Proving the ground-state spin of a dimer of σ-, π- and δ-bonded ions with 13 electrons as the hopping varies

The cluster has eight orbitals and 13 electrons, with model parameters in eV:
- ions A and B: orbitals σ, π, π′ and δ at ε = 0; U = 1.5, J = 0.3
Each atom has Σ εᵢnᵢ + U Σ nᵢ↑nᵢ↓, plus Kanamori's (U − 5J/2)nᵢnⱼ − 2J Sᵢ·Sⱼ + J(c†ᵢ↑c†ᵢ↓cⱼ↓cⱼ↑ + h.c.) for each pair of its orbitals. The hopping −t Σσ (c†ᵢσ cⱼσ + h.c.) has t = 2 for A(σ)–B(σ); t = 1 for A(π)–B(π) and A(π′)–B(π′); t = 0.25 for A(δ)–B(δ).

Let H(λ) be this Hamiltonian with every hopping multiplied by λ. E(S) is the finite model's lowest energy with 13 electrons and total spin S. Which spin is lowest at each point of 0.2 ≤ λ ≤ 0.8?

Lower bounds are rounded down, intervals where the spin is proved are rounded inwards, and those that contain a crossing outwards. Percentages come from the printed intervals.

Values on a grid prove nothing in between, but each E is a minimum of functions linear in λ, and so is concave. It therefore lies above the chord through any two lower bounds, between their points, and below the straight line ⟨H(λ)⟩ of any one trial state, whose slope is that state's hopping energy per unit λ. The lower bounds below come from verified Cholesky factorizations (the numbers of multiplets are 168 for S = 1/2 and 56 for S = 3/2; 0.07 s in all), and the lines from the lowest state at each point, rounded upwards.

λ | E(1/2) ≥ | line above E(1/2) | E(3/2) ≥ | line above E(3/2)
0.2 | 30.0868 | 30.8593 − 3.8616λ | 29.9477 | 30.6668 − 3.5947λ
0.4 | 29.2326 | 31.0452 − 4.5311λ | 29.2016 | 30.7307 − 3.8224λ
0.44 | 29.0501 | 31.0703 − 4.5909λ | 29.0483 | 30.7401 − 3.8449λ
0.8 | 27.3427 | 31.2134 − 4.8382λ | 27.6432 | 30.7949 − 3.9394λ

The lines above E(3/2) from λ = 0.2 and 0.4 meet at λ ≈ 0.28063, at a height of 29.6580. The rival chord, under E(1/2), is at 29.7424 there and clears both ends too, so S = 3/2 on that whole interval. The points were chosen one at a time, each near the middle of a long stretch that was still open. Using every interval's chords and the lines from its two ends, they decide this much:

point added | proved | share of the range left open
0.2 and 0.8 | S = 3/2 on (0.2, 0.341); S = 1/2 on (0.499, 0.8) | 26%
0.4 | S = 3/2 on (0.2, 0.434); S = 1/2 on (0.45, 0.8) | 2.7%
0.44 | S = 3/2 on (0.2, 0.4419); S = 1/2 on (0.443, 0.8) | 0.18%

The quartet and the doublet cross somewhere in 0.4419 ≤ λ ≤ 0.4430. At λ = 0.44 their lines' slopes are −3.8449 and −4.5909, so raising λ favours the doublet.